7 repelling beads joined by 6 springs into a star with arms of 1, 1, 1 and 3 springs

Classical beads a to g move in a plane. Each of the springs ab, bc, bd, be, ef, fg has the energy r²/2, and each of the 21 pairs of beads adds 1/r, r being their distance. Springs can cross. Enclose the lowest energy E₀.

Bounds are rounded outwards (lower ones down, upper ones up), the best c down, and energies in other dimensions up. Unless stated otherwise, gaps come from the printed bounds, and shares of the gap are rounded so that they add up.

For any w > 0, 1/r ≥ m(w) − wr²/2 with m = (3/2)w^(1/3), and equality at w = 1/r³. Giving each pair a weight w leaves Σ m(w) plus a quadratic form in the positions, with the matrix Ω = L − L(w), where L is the springs' graph Laplacian and L(w) that of the weights. So Ω ⪰ 0 proves E₀ ≥ Σ m(w).

Equal weights. The degrees are 1, 4, 1, 1, 2, 2, 1, and det(λ − L) = λ(λ − 1)²(λ⁴ − 10λ³ + 31λ² − 32λ + 7). Its lowest nonzero root, 0.2955, must cover the eigenvalue 7w of L(w), so w = 0.04221 (rounded down) and E₀ ≥ 10.96.

Paths. There are 6, 8, 4, 3 pairs at graph distances D = 1, 2, 3, 4. Try w = c/D³. By Cauchy–Schwarz a pair's r² is at most D times the sum of r² along a shortest path, so it loads each spring there by c/D², shared equally among such paths. The loads, divided by c, are
be: 1 + 4/4 + 4/9 + 3/16 = 2.6319
ef: 1 + 2/4 + 4/9 + 3/16 = 2.1319
ab bc bd: 1 + 3/4 + 1/9 + 1/16 = 1.9236
fg: 1 + 1/4 + 1/9 + 3/16 = 1.5486
Loads up to 1 keep Ω ⪰ 0, so c ≈ 0.380. The unrounded c gives m ≈ 1.0864, 0.5432, 0.3621, 0.2716 and E₀ ≥ 13.12. Testing Ω directly allows c = 0.4844, for 14.23.

Free weights. E is convex in the Gram matrix of the beads, so its minimum in 6 dimensions is easy to find, and its unrounded distances give the best w, here rounded down.
pairs | D | r | w | m | r in 2D
ab bc bd | 1 | 1.264 | 0.494 | 1.1858 | 1.26–1.30
be | 1 | 1.487 | 0.303 | 1.0075 | 1.50
ef | 1 | 1.307 | 0.447 | 1.1469 | 1.31
fg | 1 | 1.139 | 0.677 | 1.3171 | 1.14
ac ad cd | 2 | 1.967 | 0.131 | 0.7618 | 1.68–2.49
ae ce de | 2 | 2.338 | 0.0782 | 0.6414 | 2.09–2.80
bf | 2 | 2.795 | 0.0458 | 0.5367 | 2.82
eg | 2 | 2.446 | 0.0683 | 0.6131 | 2.45
af cf df | 3 | 3.538 | 0.0225 | 0.4235 | 3.24–4.11
bg | 3 | 3.933 | 0.0164 | 0.3811 | 3.96
ag cg dg | 4 | 4.631 | 0.01 | 0.3232 | 4.31–5.25
Ω has the diagonal 0.133, 2.153, 0.133, 0.133, 0.947, 0.763, 0.208, and exact elimination finds only the positive pivots 0.133, 0.232, 0.004, 0.003, 0.150, 0.01. So E₀ ≥ 15.00. Weights of 14 digits (<0.01 s) give 15.02, and with the best of 150 descents in 2D,
15.02 ≤ E₀ ≤ 15.17.

Relative to the upper bound, the gap is 28% with equal weights, 14% with paths, 6.2% with the best c and 0.99% with free weights. The relaxed optimum spans 3 dimensions (numerically), with Σx² = 20.3, 1.93, 1.93 along its principal axes. The trial has Σx² = 21.3, 3.09. Of the gap, from unrounded values, 0.1% is the quadratic form Ω, and the tangents lose 99.9%, led by the rows of ac (56.3%), ae (25.9%) and af (11.2%). The best energies found in 1D (16.80) and in 3D (15.03) obey the same bound.